An electron in a nanocrystal of cubic symmetry with 38 facets

In nm, the crystal is cut out by x ≤ 5, x + y + z ≤ 8 and 2x + y ≤ 11, with their images under every permutation and sign change of x, y and z. Bound the lowest eigenvalue λ of the continuum −∇² with hard walls, and the confinement energy 38.1λ/m meV for an effective mass of m = 0.13 electron masses.

Bounds are rounded outwards (lower ones down, upper ones up). Gaps, percentages and energies in meV come from the printed bounds.

facet | copies | corners | area | distance from (0, 0, 0) | copies×area/distance
x = 5 | 6 | (5, −1, −1), (5, 1, −1), (5, 1, 1), (5, −1, 1) | 4 | 5 | 24/5
x + y + z = 8 | 8 | (14/3, 5/3, 5/3), (11/3, 11/3, 2/3), (5/3, 14/3, 5/3), (2/3, 11/3, 11/3), (5/3, 5/3, 14/3), (11/3, 2/3, 11/3) | 9√3 | 8√3/3 | 27
2x + y = 11 | 24 | (5, 1, −1), (14/3, 5/3, −5/3), (11/3, 11/3, −2/3), (11/3, 11/3, 2/3), (14/3, 5/3, 5/3), (5, 1, 1) | 29√5/9 | 11√5/5 | 1160/33

The volume is 40 + 192 + 2552/9 = 4640/9, and a ball of that volume has a lower level (Faber–Krahn), so λ ≥ 0.3988. A trial state that is constant on scaled copies of the surface gives λ ≤ π²Σ(area/distance)/(3×volume) ≈ π²×66.952/(3×515.56), at most 0.4273.

The section at height z or −z has the area S = 236/3 for 0 ≤ z ≤ 2/3, 76 + 8z − 6z² for 2/3 ≤ z ≤ 1, 78 + 8z − 8z² for 1 ≤ z ≤ 5/3, 103 − 22z + z² for 5/3 ≤ z ≤ 11/3, 92 − 8z − 2z² for 11/3 ≤ z ≤ 14/3 and 484 − 176z + 16z² for 14/3 ≤ z ≤ 5. By Faber–Krahn in the plane it costs at least V = (2.4048255…)²π/S, so the lowest level of −f″ + Vf is a lower bound. With each slab's least V, integrate −f″ + Vf = 0.369f downwards from f(5) = 0:

down to z | largest S | V ≥ | −f′/f
4.75 | 9.000 | 2.01 | 4.14
4.5 | 15.50 | 1.17 | 2.15
4.25 | 21.88 | 0.830 | 1.48
4 | 28.00 | 0.648 | 1.13
3.75 | 33.88 | 0.536 | 0.915
3.5 | 38.25 | 0.474 | 0.766
3.25 | 42.06 | 0.431 | 0.656
3 | 46.00 | 0.394 | 0.569
2.75 | 50.06 | 0.362 | 0.497
2.5 | 54.25 | 0.334 | 0.434
2.25 | 58.56 | 0.310 | 0.378
2 | 63.00 | 0.288 | 0.327
1.75 | 67.56 | 0.268 | 0.279
1.5 | 72.00 | 0.252 | 0.233
1.25 | 75.50 | 0.240 | 0.190
1 | 78.00 | 0.232 | 0.148
0.75 | 78.63 | 0.231 | 0.110
0.5 | 78.67 | 0.230 | 0.073
0.25 | 78.67 | 0.230 | 0.037
0 | 78.67 | 0.230 | 0.0024

With no node and f still growing at the middle, λ ≥ 0.369. Among states even under x → −x, y → −y and z → −z, Liu's Crouzeix–Raviart bound (13885 faces) puts the first two levels above 0.385 and 1.14. Given the second, Lehmann–Goerisch turns each Ritz upper bound into a lower one, here with polynomials on 192 tetrahedra:

degree | functions | lower | upper | gap/upper | time
2 | 250 | 0.4018 | 0.4082 | 1.6% | 50 ms
3 | 846 | 0.40397 | 0.40446 | 0.12% | 0.1 s
4 | 2012 | 0.40412 | 0.40426 | 0.035% | 0.3 s
6 | 6822 | 0.404173 | 0.404197 | 0.0059% | 2.0 s

With 0.404173 ≤ λ ≤ 0.404197, the energy is 118.453 to 118.461 meV, of which Faber–Krahn proves 99% and the slices 91%. The lowest level that is odd under x → −x lies in [0.82547, 0.82585], by the same method, so it is 123.46 to 123.59 meV higher.